How a Zeeman field on S7 polarizes the rest of 2-thiouracil

2-Thiouracil, C₄H₄N₂OS, is the planar ring NH–C(S)–NH–C(O)–CH–CH, numbered 1 to 6 in that order, with S7 on C2 and O8 on C4. The ring atoms lie on a circle in the yz plane, with z pointing from its centre to N1 and numbers increasing from +z towards +y, and outside bonds are radial. It has N1–C2 = 1.37, C2–N3 = 1.37, N3–C4 = 1.40, C4–C5 = 1.47, C5–C6 = 1.36, C6–N1 = 1.37, C2–S7 = 1.67, C4–O8 = 1.22, N–H = 1.01 and C–H = 1.09 Å. Ĥ is the Coulomb Hamiltonian of 10 π electrons (56 more are frozen) in 8 orbitals: π₁² π₂² π₃² π₄² π₅² of Hartree–Fock (RHF) in cc-pVDZ, and the 3 virtual π combinations closest to the STO-3G space. Its rounded integrals define a finite-basis problem, not the continuum one. Energies are in Eh, with totals counted from E(RHF) = −735.139 Eh. The Fock levels are π₁ −0.659, π₂ −0.567 (33% on N1), π₃ −0.495 (32% on N3), π₄ −0.388, π₅ −0.329 (63% on S7), π₆ 0.166 (31% on C6), π₇ 0.187 (33% on C2) and π₈ 0.368 (31% on C4). Percentages are uncertified weights of orbitals on atoms and, below, of vectors in excitations i → a of the RHF determinant (only the largest are listed).

ψ is the lowest of 1176 ¹A′ states (in Cs), with energy E₀. Let O_b be the π spin S_z on atom b, in Löwdin-orthogonalized projections of the valence STO-3G functions. Adding −εO_a to Ĥ, where a is S7, changes ⟨O_b⟩ by εR_b to first order. Bound R_b, first when b is C5. Bounds are rounded outwards. Widths are taken from the printed bounds; other table entries, intermediate steps and diagnostics use unrounded values.

As an exception, the self-response's ratio to the uncoupled one comes from the printed numbers. Its range is rounded outwards.

R_b = 2⟨f|K⁻¹|g⟩, where K = Ĥ − E₀, and f and g are O_aψ and O_bψ, both triplets. An untimed diagonalization, then verified, supplies ψ and the gap in K ⪰ Δ for each symmetry in which f has a part:
symmetry | states | lowest state | Δ | f consists of | ‖f‖ | ‖g‖ | ⟨f, g⟩
³A′ | 1512 | 43% π₅ → π₆ | 0.196 | 40% π₅ → π₇ and 30% π₅ → π₆ | 0.3034 | 0.3982 | −0.005

For any x and y, with residuals r = f − Kx and s = g − Ky, J = ⟨f, y⟩ + ⟨x, s⟩ is off by ⟨r|K⁻¹|s⟩. As ‖2K⁻¹ − 1/Δ‖ ≤ 1/Δ, R_b lies in 2J + (⟨r, s⟩ ± ‖r‖‖s‖)/Δ (Barnsley–Robinson). With x = y = 0 this is (−0.005037 ± 0.3034×0.3982)/0.196 ≈ [−0.65, 0.60]. Taking x = f/ω, with f's mean excitation energy ω = 0.226, and y likewise, gives −0.0764 + (−0.001581 ± 0.06995×0.1874)/0.196 ≈ [−0.16, −0.01]. Later rows make J stationary in larger spaces: the span of O_cψ over all atoms c, or excitations of the determinant. Widths are relative to the uncertified R_b = −0.0902.
x and y | dimension | ms | 2J | centre shift | ± | R_b | relative width | R_a
x = y = 0 | 0 | 28 | 0 | −0.026 | 0.616 | [−0.65, 0.60] | 1390% | [0.00, 0.94]
x ∝ f, y ∝ g | 1 | 33 | −0.076 | −0.008 | 0.067 | [−0.16, −0.01] | 166% | [0.813, 0.864]
span of all O_cψ | 7 | 32 | −0.0838 | −0.0081 | 0.0413 | [−0.134, −0.050] | 93% | [0.825, 0.858]
singles | 15 | 54 | −0.063 | −0.059 | 0.555 | [−0.68, 0.44] | 1240% | [0.64, 1.56]
up to doubles | 150 | 54 | −0.066 | −0.058 | 0.53 | [−0.66, 0.41] | 1190% | [0.66, 1.53]
up to triples | 600 | 73 | −0.0894 | −0.0042 | 0.0324 | [−0.126, −0.061] | 72% | [0.828, 0.892]
up to quadruples | 1170 | 150 | −0.0897 | −0.0028 | 0.0202 | [−0.113, −0.072] | 45% | [0.831, 0.872]
up to quintuples | 1467 | 210 | −0.090222 | −0.000002 | 0.0000289 | [−0.090253, −0.090195] | 0.064% | [0.83527, 0.83543]

The 7 vectors made from the correlated ψ give an interval 13 times narrower than the 150 excitations of the determinant.

For all atoms, beside the uncertified sum over uncoupled RHF orbitals:
b | bonds from S7 | ⟨f, g⟩ | uncoupled | x ∝ f, y ∝ g | span of all O_cψ | up to quintuples | first of all the trial spaces to fix the sign
S7 | 0 | 0.0920 | 0.283 | [0.813, 0.864] | [0.825, 0.858] | [0.83527, 0.83543] | x ∝ f, y ∝ g
C2 | 1 | −0.0690 | −0.183 | [−0.585, −0.505] | [−0.567, −0.527] | [−0.546019, −0.545942] | x ∝ f, y ∝ g
N1 | 2 | −0.0089 | −0.035 | [−0.141, −0.076] | [−0.136, −0.091] | [−0.11079, −0.11068] | x ∝ f, y ∝ g
N3 | 2 | −0.0102 | −0.041 | [−0.159, −0.092] | [−0.155, −0.107] | [−0.128241, −0.128144] | x ∝ f, y ∝ g
C4 | 3 | 2×10⁻⁵ | −0.002 | [−0.044, 0.052] | [−0.016, 0.026] | [0.004332, 0.004373] | up to quintuples
C6 | 3 | 0.0014 | −0.001 | [−0.04, 0.10] | [0.002, 0.079] | [0.039233, 0.039315] | span of all O_cψ
C5 | 4 | −0.0050 | −0.019 | [−0.16, −0.01] | [−0.134, −0.050] | [−0.090253, −0.090195] | x ∝ f, y ∝ g
O8 | 4 | −0.0004 | −0.002 | [−0.039, 0.032] | [−0.024, 0.017] | [−0.003869, −0.003814] | up to quintuples

Alternation of the sign with the number of bonds provably fails at N1, N3, C4, C6, C5 and O8. The uncoupled estimate has the wrong sign at C4. By the best bounds on R_a, the self-response is 2.95 to 2.96 times the uncoupled one.